A lower bound worked in full for HSCHS with C–S2 at 2.5 Å, (4e, 4o)

The model geometry is planar Cs, with these bond lengths in Å: C–S1 1.62; C–S2 1.73; C–H1 1.10; S2–H2 1.35. Angles: S1–C–S2 129°, H1–C–S2 110°, H2–S2–C 96°. Dihedral: S1–C–S2–H2 0°. From there C–S2 is set to 2.5 Å, the pieces moving rigidly. H is the Coulomb Hamiltonian of 4 electrons in the 4 natural orbitals of a ¹A′ CASSCF/def2-SVP solution, with 18 inner orbitals (15 a′, 3 a″) kept full.

Orbitals (Cs labels; main atomic weights):
1 (a″): π(C–S1); S1 3p 57%, C 2p 42%
2 (a′): σ(C–S2); S2 3p 54%, C 2p 34%
3 (a′): σ*(C–S2); S2 3p 44%, C 2p 35%
4 (a″): π*(C–S1); C 2p 57%, S1 3p 42%

With E_pq = Σ_σ a†_pσ a_qσ, and leaving out the constant energy of the nuclei and inner orbitals, H = Σ h_pq E_pq + ½ Σ (pq|rs)(E_pq E_rs − δ_qr E_ps). The integrals below, rounded to whole millihartrees (mEh), define this finite model, whose lower bounds say nothing about the continuum. Those not related to them by permutation symmetry are zero.
h₁₁ = −1367, h₂₂ = −1358, h₃₃ = −1180, h₄₄ = −1193, h₁₄ = −142, h₂₃ = 207
(11|11) = 413, (22|22) = 412, (33|33) = 429, (44|44) = 439, (11|22) = 264, (11|33) = 286, (11|44) = 410, (22|33) = 411, (22|44) = 295, (33|44) = 323
(12|12) = 8, (13|13) = 9, (14|14) = 127, (23|23) = 148, (24|24) = 14, (34|34) = 17
(11|14) = 6, (11|23) = −97, (12|13) = −8, (12|24) = 10, (12|34) = −10, (13|24) = −10, (13|34) = 10, (14|22) = 78, (14|23) = −45, (14|33) = 85, (14|44) = 44, (22|23) = −27, (23|33) = −46, (23|44) = −118, (24|34) = −15

Enclose its lowest singlet energy E by a trial state and a certificate short enough to check.

Energy bounds are rounded outwards (lower ones down, upper ones up), and floors on eigenvalues and the certificate's constant are rounded down. Gaps come from the printed energies.

The determinant Φ with occupations |2200⟩ has E₀ = 2h₁₁ + 2h₂₂ + (11|11) + (22|22) + 4(11|22) − 2(12|12) = −3585. These orthogonal functions have its spin:
E₃₂²Φ/2, with coupling to Φ (23|23) = 148, lies −2h₂₂ + 2h₃₃ − (22|22) + (33|33) − 4(11|22) + 4(11|33) + 2(12|12) − 2(13|13) = 459 above it
E₄₁²Φ/2, with coupling to Φ (14|14) = 127, lies −2h₁₁ + 2h₄₄ − (11|11) + (44|44) − 4(11|22) + 4(22|44) + 2(12|12) − 2(24|24) = 486 above it
E₃₁²E₄₂²Φ/4, with coupling to Φ 0
E₃₂E₄₁Φ, with squared norm 4 and coupling to Φ −2(13|24) + 4(14|23) = −160
On Φ and these, H − E₀ has the lower triangle [0; 148, 459; 127, 0, 486; 0, 127, 148, 965; −160, −160, −160, −160, 2908]. The coefficients 1, −0.29, −0.24, 0.07, 0.03 give E ≤ −3585 − 88.1718/1.1502 ≤ −3661.65. Full CI, which is numerically exact, gives E ≤ −3664.178, so the correlation energy E₀ − E is 79.178 mEh.

On 4 electrons, H is a sum over pairs of K = (h + h′)/3 + v, where h and h′ act on the pair's two electrons and v is their repulsion. A singlet has on average 3 singlet and 3 triplet pairs. Each costs at least K's lowest eigenvalue for its spin (the D condition). The normalized pair 11 has 2×(−1367)/3 + 413 = −498.3, and 12 has (−1367 − 1358)/3 + 264 ± 8. Here are K's blocks, as rounded lower triangles, each with a floor on its eigenvalues that was proved by exact elimination.
Singlet 11, 14, 22, 23, 33, 44: [−498.3; −58.5, −316.3; 8.0, 14.1, −493.3; −11.3, −20.0, 59.4, −287.0; 9.0, 14.1, 148.0, 32.5, −357.7; 127.0, −4.7, 14.0, −21.2, 17.0, −356.3] ≥ −592.5
Singlet 12, 13, 24, 34: [−636.3; −36.0, −554.0; 40.7, −55.0, −541.3; −55.0, 47.7, −64.0, −451.0] ≥ −659.1
Triplet 12, 13, 24, 34: [−652.3; −20.0, −572.0; −20.7, 35.0, −569.3; 35.0, −27.7, −34.0, −485.0] ≥ −662.8
Triplet 14: at least −570.4
Triplet 23: −583.0
So E ≥ −3×659.1 − 3×662.8 = −3965.7, a gap of 381% of the correlation energy.

Holes give the Q condition. The full shell has the Fock elements F₁₁ = −1367 + 413 + 2×264 − 8 + 2×286 − 9 + 2×410 − 127 = 822, F₂₂ = −1358 + 412 + 2×264 − 8 + 2×411 − 148 + 2×295 − 14 = 824, F₃₃ = −1180 + 429 + 2×286 − 9 + 2×411 − 148 + 2×323 − 17 = 1115, F₄₄ = −1193 + 439 + 2×410 − 127 + 2×295 − 14 + 2×323 − 17 = 1144, F₁₄ = 214 and F₂₃ = −273, and the energy tr(h + F) = −1193. Its 4 holes have −F for h and the same repulsion, and form 3 singlet and 3 triplet pairs.
Singlet 11, 14, 22, 23, 33, 44: [−135.0; −92.4, −118.3; 8.0, 14.1, −137.3; −11.3, −20.0, 90.5, −87.3; 9.0, 14.1, 148.0, 63.6, −314.3; 127.0, −38.7, 14.0, −21.2, 17.0, −323.7] ≥ −402.0
Singlet 12, 13, 24, 34: [−276.7; −14.0, −350.7; 16.7, −55.0, −347.0; −55.0, 23.7, −42.0, −413.0] ≥ −444.9
Triplet 12, 13, 24, 34: [−292.7; 2.0, −368.7; 3.3, 35.0, −375.0; 35.0, −3.7, −12.0, −447.0] ≥ −456.5
Triplet 14: at least −372.4
Triplet 23: at least −383.4
So E ≥ −1193 − 3×444.9 − 3×456.5 = −3897.2, a gap of 294%.

Subtracting squares first does better. Let γ_pq = ⟨E_pq⟩ and Γ_pq,rs = Σ_στ ⟨a†_pσ a†_qτ a_sτ a_rσ⟩ = Γ_qp,sr = Γ_rs,pq in a real state, so that ⟨H⟩ = Σ h_pq γ_pq + ½ Σ (pr|qs) Γ_pq,rs. ‖B‖² is ⟨B†B⟩ summed over any spin components, P†_pq = a†_p↑a†_q↓ + a†_q↑a†_p↓ (one term if p = q), and σ_pq = a†_p σ a_q with Pauli's matrices.
s₁ = ‖P†₁₁ + 0.28P†₄₄ + 0.2P†₂₂‖² = 1.1184 − γ₁₁ − 0.04γ₂₂ − 0.0784γ₄₄ + 0.5Γ₁₁,₁₁ + 0.02Γ₂₂,₂₂ + 0.0392Γ₄₄,₄₄ + 0.2Γ₁₁,₂₂ + 0.28Γ₁₁,₄₄ + 0.056Γ₂₂,₄₄
s₂ = ‖P†₂₂ + 0.35P†₂₃ + 0.27P†₃₃‖² = 1.3179 − 1.1225γ₂₂ − 0.1954γ₃₃ − 0.889γ₂₃ + 0.5Γ₂₂,₂₂ + 0.1225Γ₂₃,₂₃ + 0.1225Γ₂₃,₃₂ + 0.03645Γ₃₃,₃₃ + 0.7Γ₂₂,₂₃ + 0.27Γ₂₂,₃₃ + 0.189Γ₂₃,₃₃
s₃ = ‖E₂₃ − 0.44E₁₄ + 0.33E₃₂ − 0.23E₄₁‖² = 0.0529γ₁₁ + 0.1089γ₂₂ + γ₃₃ + 0.1936γ₄₄ + 0.2465Γ₁₄,₄₁ + 1.1089Γ₂₃,₃₂ + 0.2024Γ₁₁,₄₄ − 0.7504Γ₁₂,₄₃ − 1.0318Γ₁₃,₄₂ + 0.66Γ₂₂,₃₃
s₄ = ‖P†₁₁ − 0.51P†₁₄ + 0.24P†₄₄‖² = 1.5778 − 1.2601γ₁₁ − 0.3177γ₄₄ + 1.2648γ₁₄ + 0.5Γ₁₁,₁₁ + 0.2601Γ₁₄,₁₄ + 0.2601Γ₁₄,₄₁ + 0.0288Γ₄₄,₄₄ − 1.02Γ₁₁,₁₄ + 0.24Γ₁₁,₄₄ − 0.2448Γ₁₄,₄₄
s₅ = ‖E₁₃ − 0.71E₁₂‖² = 0.5041γ₂₂ + γ₃₃ − 1.42γ₂₃ + 0.5041Γ₁₂,₂₁ + Γ₁₃,₃₁ − 1.42Γ₁₂,₃₁
s₆ = ‖σ₃₃ + 0.85σ₄₄‖² = 3γ₃₃ + 2.1675γ₄₄ − 3Γ₃₃,₃₃ − 1.7Γ₃₄,₃₄ − 3.4Γ₃₄,₄₃ − 2.1675Γ₄₄,₄₄
s₇ = ‖σ₂₂ − 0.97σ₁₄ + 0.25σ₄₁‖² = 0.1875γ₁₁ + 3γ₂₂ + 2.8227γ₄₄ − 2.0068Γ₁₄,₁₄ − 1.0034Γ₁₄,₄₁ − 3Γ₂₂,₂₂ + 1.455Γ₁₁,₄₄ + 2.88Γ₁₂,₂₄ + 1.44Γ₁₂,₄₂
s₈ = ‖E₁₄ + 0.26E₄₁ + 0.18E₃₃ − 0.11E₃₂‖² = 0.0676γ₁₁ + 0.0121γ₂₂ + 0.0324γ₃₃ + γ₄₄ − 0.0396γ₂₃ + 1.0676Γ₁₄,₄₁ + 0.0121Γ₂₃,₃₂ + 0.0324Γ₃₃,₃₃ + 0.52Γ₁₁,₄₄ − 0.22Γ₁₂,₄₃ − 0.0572Γ₁₃,₄₂ + 0.4536Γ₁₃,₄₃ − 0.0396Γ₂₃,₃₃

In ⟨H⟩ − 18s₁ − 164.3s₂ − 81s₃ − 115.7s₄ − 9.6s₅ − 6.5s₆ − 5s₇ − 41s₈, these coefficients change:
constant: −1.1184×18 − 1.3179×164.3 − 1.5778×115.7 ≥ −419.22
γ₁₁: −1367 + 18 − 0.0529×81 + 1.2601×115.7 − 0.1875×5 − 0.0676×41 ≈ −1211.2
γ₂₂: −1358 + 0.04×18 + 1.1225×164.3 − 0.1089×81 − 0.5041×9.6 − 3×5 − 0.0121×41 ≈ −1202.01
γ₃₃: −1180 + 0.1954×164.3 − 81 − 9.6 − 3×6.5 − 0.0324×41 ≈ −1259.32
γ₄₄: −1193 + 0.0784×18 − 0.1936×81 + 0.3177×115.7 − 2.1675×6.5 − 2.8227×5 − 41 ≈ −1239.71
γ₁₄: −284 − 1.2648×115.7 ≈ −430.34
γ₂₃: 414 + 0.889×164.3 + 1.42×9.6 + 0.0396×41 ≈ 575.32
Γ₁₁,₁₁: 206.5 − 0.5×18 − 0.5×115.7 = 139.65
Γ₁₂,₂₁: 8 − 0.5041×9.6 ≈ 3.16
Γ₁₃,₃₁: 9 − 9.6 = −0.6
Γ₁₄,₁₄: 410 − 0.2601×115.7 + 2.0068×5 ≈ 389.94
Γ₁₄,₄₁: 127 − 0.2465×81 − 0.2601×115.7 + 1.0034×5 − 1.0676×41 ≈ 38.19
Γ₂₂,₂₂: 206 − 0.02×18 − 0.5×164.3 + 3×5 = 138.49
Γ₂₃,₂₃: 411 − 0.1225×164.3 ≈ 390.87
Γ₂₃,₃₂: 148 − 0.1225×164.3 − 1.1089×81 − 0.0121×41 ≈ 37.56
Γ₃₃,₃₃: 214.5 − 0.03645×164.3 + 3×6.5 − 0.0324×41 ≈ 226.68
Γ₃₄,₃₄: 323 + 1.7×6.5 = 334.05
Γ₃₄,₄₃: 17 + 3.4×6.5 = 39.1
Γ₄₄,₄₄: 219.5 − 0.0392×18 − 0.0288×115.7 + 2.1675×6.5 ≈ 229.55
Γ₁₁,₁₄: 12 + 1.02×115.7 ≈ 130.01
Γ₁₁,₂₂: 8 − 0.2×18 = 4.4
Γ₁₁,₄₄: 127 − 0.28×18 − 0.2024×81 − 0.24×115.7 − 1.455×5 − 0.52×41 ≈ 49.2
Γ₁₂,₂₄: 20 − 2.88×5 = 5.6
Γ₁₂,₃₁: −16 + 1.42×9.6 ≈ −2.37
Γ₁₂,₄₂: 156 − 1.44×5 = 148.8
Γ₁₂,₄₃: −90 + 0.7504×81 + 0.22×41 ≈ −20.2
Γ₁₃,₄₂: −90 + 1.0318×81 + 0.0572×41 ≈ −4.08
Γ₁₃,₄₃: 170 − 0.4536×41 ≈ 151.4
Γ₁₄,₄₄: 88 + 0.2448×115.7 ≈ 116.32
Γ₂₂,₂₃: −54 − 0.7×164.3 = −169.01
Γ₂₂,₃₃: 148 − 0.27×164.3 − 0.66×81 ≈ 50.18
Γ₂₂,₄₄: 14 − 0.056×18 ≈ 12.99
Γ₂₃,₃₃: −92 − 0.189×164.3 + 0.0396×41 ≈ −121.43
Sharing each, unrounded, among its equal moments gives new integrals, and a new K.
Singlet 11, 14, 22, 23, 33, 44: [−528.17; −9.50, −388.85; 4.40, 14.14, −524.36; −11.31, −20.00, 16.10, −392.02; 9.00, 14.14, 50.18, 49.74, −386.18; 49.20, −19.18, 12.99, −21.21, 17.00, −367.37] ≥ −542.70
Singlet 12, 13, 24, 34: [−537.24; −2.30, −538.11; 5.48, −12.04, −504.91; −20.10, 13.98, −37.11, −459.86] ≥ −542.73
Triplet 12, 13, 24, 34: [−543.56; 0.07, −536.91; 0.12, −7.96, −532.91; 0.10, 6.02, −7.11, −538.06] ≥ −543.61
Triplet 14: at least −465.22
Triplet 23: at least −467.13
So E ≥ −419.22 − 3×542.73 − 3×543.61 = −3678.24, a gap of 18%, and with the short trial state −3678.24 ≤ E ≤ −3661.65.

What each square buys, with the weights optimized afresh each time:
square | E ≥ with those up to it | E ≥ with all but it
s₁ | −3839.8 | −3684.5
s₂ | −3815.4 | −3773.5
s₃ | −3765.2 | −3767.3
s₄ | −3696.5 | −3758.0
s₅ | −3693.7 | −3689.3
s₆ | −3691.4 | −3681.7
s₇ | −3687.4 | −3691.4
s₈ | −3676.6 | −3687.4

A semidefinite program over all squares of aa, a†a† and a†a (DQG) certifies −3667.17 (a gap of 3.8%, in 0.03 s). Adding T1 and T2′, the sums of two squares of cubic operators whose three-electron terms cancel, gives −3664.387 (a gap of 0.26%, in 0.09 s).